Weighted Anderson clusters for a spin-½ Heisenberg strip with four sites, one square, four pentagons and one pendant spin per cell

Each cell n ∈ ℤ has spins aₙ, bₙ, cₙ and dₙ of length ½ (ħ = 1), and

H = Σₙ [aₙ·bₙ + aₙ·cₙ + cₙ·bₙ₊₁ + 2 bₙ·aₙ₊₁ + cₙ·dₙ + cₙ·cₙ₊₁].

Bound the ground-state energy per cell, e, by sharing each coupling among its copies in a finite cluster, equally and then optimally.

Gaps come from the printed, rounded bounds.

If the translates of K add up to H, then e is at least K's lowest level. All bounds are verified and rounded outwards. On the consecutive sites b₁, c₁, d₁, a₂, b₂, c₂ (written b₁…c₂), equal shares give

K = a₂·b₂ + a₂·c₂ + c₁·b₂ + 2 b₁·a₂ + c₁·d₁ + c₁·c₂.

The sectors of K begin at −2.517 for total spin 0 (5 multiplets), −3.0023 for 1 (9), −1.122 for 2 (5) and 1.75 for 3 (1). So e ≥ −3.003.

On a₁…c₂, equal shares give

K = (1/2) (a₁·b₁ + a₂·b₂ + a₁·c₁ + a₂·c₂) + c₁·b₂ + 2 b₁·a₂ + c₁·d₁ + c₁·c₂.

The sectors of K begin at −2.793 for total spin ½ (14 multiplets), −2.889 for 3/2 (14), −0.718 for 5/2 (6) and 1.75 for 7/2 (1). So e ≥ −2.889.

The lowest multiplet has ⟨a₁·b₁⟩ = −0.01 and ⟨a₂·b₂⟩ = −0.08; ⟨a₁·c₁⟩ = −0.24 and ⟨a₂·c₂⟩ = −0.08. To first order, moving part of a positive coupling to a copy with a higher mean raises the level. Optimizing and rounding gives

K = 0.6 a₁·b₁ + 0.4 a₂·b₂ + 0.36 a₁·c₁ + 0.64 a₂·c₂ + c₁·b₂ + 2 b₁·a₂ + c₁·d₁ + c₁·c₂.

The sectors of K begin at −2.8673 for total spin ½, −2.865 for 3/2, −0.755 for 5/2 and 1.75 for 7/2. So e ≥ −2.868. This cluster's −2.866 in the table below uses the shares before rounding.

Matrix-product states of bond dimension χ give e ≤ −1.787 (χ = 2), −2.409 (χ = 4), −2.515 (χ = 8) and −2.520 (χ = 16 to 48). For 13 of the 28 clusters tried, picked by their results, the table has the lower bound with equal shares, that level's total spin, and the bound with optimized shares. A gap is the distance to −2.520 as a fraction of |e| ≈ 2.520.

cluster | spins | states | equal shares | total spin | gap | optimized | gap | time
b₁…c₂ | 6 | 64 | −3.003 | 1 | 19% | −3.003 | 19% | 0.01 s
a₁…c₂ | 7 | 128 | −2.889 | 3/2 | 15% | −2.866 | 14% | 0.02 s
d₁…c₃ | 8 | 256 | −2.889 | degenerate | 15% | −2.866 | 14% | 0.06 s
a₁…a₃ | 9 | 512 | −2.793 | ½ | 11% | −2.763 | 9.6% | 0.09 s
b₁…b₃ | 9 | 512 | −2.793 | ½ | 11% | −2.763 | 9.6% | 0.09 s
c₁…c₃ | 9 | 512 | −2.730 | 3/2 | 8.3% | −2.612 | 3.7% | 0.1 s
d₁…d₃ | 9 | 512 | −2.976 | degenerate | 18% | −2.866 | 14% | 0.07 s
b₁…c₃ | 10 | 1024 | −2.735 | 1 | 8.5% | −2.602 | 3.3% | 0.2 s
a₁…c₃ | 11 | 2048 | −2.713 | ½ | 7.7% | −2.589 | 2.7% | 0.3 s
a₁…d₃ | 12 | 4096 | −2.745 | 0 | 8.9% | −2.584 | 2.5% | 0.6 s
c₁…c₄ | 13 | 8192 | −2.686 | ½ | 6.6% | −2.562 | 1.7% | 2 s
a₁…a₄ | 13 | 8192 | −2.662 | ½ | 5.6% | −2.577 | 2.3% | 1 s
c₁…d₄ | 14 | 16384 | −2.702 | 0 | 7.2% | −2.558 | 1.5% | 5 s

So −2.558 ≤ e ≤ −2.520. The lower bound comes from the row c₁…d₄, by a separate certificate that is not printed. Optimized, c₁…c₃ already beats the −2.662 of 13 spins with equal shares. The cluster d₁…d₃, which cuts c₁·b₂, b₁·a₂, c₁·d₁, c₁·c₂ on the left and c₃·b₄, b₃·a₄, c₃·c₄ on the right, leaves an optimized gap of 0.346, which is 3.8 times the 0.092 of c₁…c₃, which cuts a₁·c₁, b₁·a₂, c₀·c₁ on the left and c₃·b₄, b₃·a₄, c₃·d₃, c₃·c₄ on the right. On a₁…c₃ optimizing gains 0.124. With the rest kept equal, reweighting aₙ·bₙ, aₙ·cₙ, cₙ·bₙ₊₁, cₙ·dₙ and cₙ·cₙ₊₁ alone recovers 82% of the unrounded gain; bₙ·aₙ₊₁ alone, 4% (separate gains need not add up).

On c₁…d₄, the rounded shares below, listed from left to right, prove e ≥ −2.559. This cluster's −2.558 in the table above uses the shares before rounding. At the optimum, some state of the lowest level gives all copies of a term one mean. The means are uncertified.

term | copies' means at equal shares | new shares | common mean at the optimum | trial state
aₙ·bₙ | −0.12, −0.07, −0.12 | 0.23, 0.54, 0.23 | −0.124 | −0.100
aₙ·cₙ | −0.50, −0.02, −0.13 | 0.15, 0.52, 0.33 | −0.143 | −0.121
cₙ·bₙ₊₁ | −0.13, −0.02, −0.50 | 0.33, 0.52, 0.15 | −0.143 | −0.121
bₙ·aₙ₊₁ | −0.71, −0.71 | 1, 1 | −0.669 | −0.686
cₙ·dₙ | −0.64, −0.37, −0.37, −0.64 | 0.06, 0.44, 0.44, 0.06 | −0.608 | −0.636
cₙ·cₙ₊₁ | −0.27, −0.20, −0.27 | 0.26, 0.48, 0.26 | −0.200 | −0.170

Periodic rings have the uncertified energies per cell −2.5202 for 3 cells (inside [−2.558, −2.520]) and −2.5213 for 4 (inside).

With coupling J on aₙ·bₙ, aₙ·cₙ, cₙ·bₙ₊₁, cₙ·dₙ and cₙ·cₙ₊₁, the cluster a₁…c₂ has these rounded best shares. The upper bounds use χ ≤ 16.

J | equal-share bound | shares of aₙ·bₙ | aₙ·cₙ | e ≥ | e ≤
0.25 | −1.840 | 0.16, 0.09 | 0.02, 0.23 | −1.824 | −1.727
0.5 | −2.185 | 0.3, 0.2 | 0.1, 0.4 | −2.161 | −1.975
1.5 | −3.611 | 0.84, 0.66 | 0.76, 0.74 | −3.604 | −3.120
2 | −4.488 | 1, 1 | 1.25, 0.75 | −4.375 | −3.778